A wire network of six cells at flux 3/10 per square

· · 1 2 3
· 4 5 · ·
6 4 4 · ·

Equal digits mark the unit squares of one cell, and thin wires follow the cells' outlines. With f = 3/10 flux quanta per square, bound the lowest eigenvalue λ of (−i d/ds − a)², where a is the vector potential along a wire and junctions are Kirchhoff. In a superconductor, λ sets the Little–Parks shift of Tc.

Bounds are rounded outwards (lower ones down, upper ones up). Percentages come from the printed bounds.

From the picture's lower left corner, the junctions are at A(3, 3), B(4, 3), C(2, 2), D(3, 2), E(4, 2), F(1, 1), G(3, 1), H(1, 0). A ring of length P whose flux is δ from an integer costs at least (2πδ/P)². Share out each wire's kinetic energy among rings:

cells enclosed | wires | P | flux | level | share | share×level ≥
2 | AB AD BE DE | 4 | 3/10 | 9π²/400 | 1/6 | 0.0370
3 | BE BE′ | 4 | 3/10 | 9π²/400 | 1/3 | 0.0740
5 | CD CG DG | 4 | 3/10 | 9π²/400 | 1/6 | 0.0370
6 | FH FH′ | 4 | 3/10 | 9π²/400 | 1/3 | 0.0740
1, 2 | AB AC BE CD DE | 6 | 3/5 | 4π²/225 | 1/6 | 0.0292
1, 5 | AC AD CG DG | 6 | 3/5 | 4π²/225 | 1/6 | 0.0292
2, 3 | AB AD BE′ DE | 6 | 3/5 | 4π²/225 | 1/6 | 0.0292
4, 6 | CF CG FH′ GH | 10 | 6/5 | π²/625 | 1/3 | 0.0052
1, 4, 5 | AC AD CF DG FH GH | 10 | 3/2 | π²/100 | 1/3 | 0.0328
4, 5, 6 | CD CF DG FH′ GH | 10 | 3/2 | π²/100 | 1/3 | 0.0328

No wire's shares may exceed 1 in all, and each wire collects share×level from every ring through it. The phase θ is for later.

wire | cells beside it | ℓ | θ = 2πf∫x dy | share used | cost per probability
AB | 2 | 1 | 0 | 1/2 | 0.0370 + 0.0292 + 0.0292 = 0.0954
AC | 1 | 2 | −6π/5 | 2/3 | 0.0292 + 0.0292 + 0.0328 = 0.0912
AD | 1, 2 | 1 | −9π/5 | 5/6 | 0.0370 + 0.0292 + 0.0292 + 0.0328 = 0.1282
BE | 2, 3 | 1 | −12π/5 | 2/3 | 0.0370 + 0.0740 + 0.0292 = 0.1402
BE′ | 3 | 3 | −3π | 1/2 | 0.0740 + 0.0292 = 0.1032
CD | 1, 5 | 1 | 0 | 2/3 | 0.0370 + 0.0292 + 0.0328 = 0.0990
CF | 4 | 2 | −3π/5 | 1 | 0.0052 + 0.0328 + 0.0328 = 0.0708
CG | 4, 5 | 2 | −6π/5 | 2/3 | 0.0370 + 0.0292 + 0.0052 = 0.0714
DE | 2 | 1 | 0 | 1/2 | 0.0370 + 0.0292 + 0.0292 = 0.0954
DG | 5 | 1 | −9π/5 | 1 | 0.0370 + 0.0292 + 0.0328 + 0.0328 = 0.1318
FH | 4, 6 | 1 | −3π/5 | 2/3 | 0.0740 + 0.0328 = 0.1068
FH′ | 6 | 3 | 0 | 1 | 0.0740 + 0.0052 + 0.0328 = 0.1120
GH | 4 | 3 | −9π/5 | 1 | 0.0052 + 0.0328 + 0.0328 = 0.0708

The cheapest wire bounds the whole, so λ ≥ 0.0708, set by CF and GH. From above, London's trial state has constant modulus. If its phase winds (0, 0, 0, 1, 0, 0) times around the cells, its loop currents 2πj obey Kirchhoff's equations, with lengths as resistances and winding − flux as the source:

4j₁ − j₂ − j₅ = −3/10
−j₁ + 4j₂ − j₃ = −3/10
−j₂ + 4j₃ = −3/10
8j₄ − 2j₅ − j₆ = 1 − 9/10
−j₁ − 2j₄ + 4j₅ = −3/10
−j₄ + 4j₆ = −3/10

Thus j ≈ (−0.14052, −0.13747, −0.10937, −0.02893, −0.12459, −0.08223), and Σj×(right side) ≈ 0.17536. Times 4π², over the total length 22, this gives λ ≤ 0.3147. The windings (1, 0, 0, 1, 0, 0) give the next-lowest value, 0.3311.

Solving on each wire gives an exact count. The levels below k² number Σ⌊kℓ/π⌋ plus the negative pivots of the Hermitian matrix with diagonal Σ cot kℓ and off-diagonals −Σexp(iθ)/sin kℓ.

Here every kℓ is below π, so only the pivots count.

k | pivots, A to H | count
0.4295 | 5.23, 3.55, 4.33, 6.08, 2.60, 2.85, 1.99, 0.00029 | 0
0.4296 | 5.23, 3.55, 4.33, 6.08, 2.60, 2.85, 1.99, −0.0015 | 1

The count gives 0.184470 ≤ λ ≤ 0.184557. The rings reach 38% of that upper bound, and London's exceeds it by 71%.

The three methods at this and other fields:

flux f | rings' bound, best shares | λ | London's bound | windings
1/16 | 0.0160 | 0.0294 to 0.0295 | 0.0299 | (0, 0, 0, 0, 0, 0)
1/8 | 0.0569 | 0.105 to 0.106 | 0.120 | (0, 0, 0, 0, 0, 0)
3/16 | 0.0663 | 0.120 to 0.121 | 0.137 | (0, 0, 0, 1, 0, 0)
1/4 | 0.0610 | 0.146 to 0.147 | 0.212 | (0, 0, 0, 1, 0, 0)
3/10 | 0.0731 | 0.184470 to 0.184557 | 0.315 | (0, 0, 0, 1, 0, 0)
3/8 | 0.129 | 0.258 to 0.259 | 0.412 | (1, 0, 0, 1, 0, 0)
1/2 | 0.143 | 0.318 to 0.319 | 0.450 | (0, 1, 0, 1, 1, 1)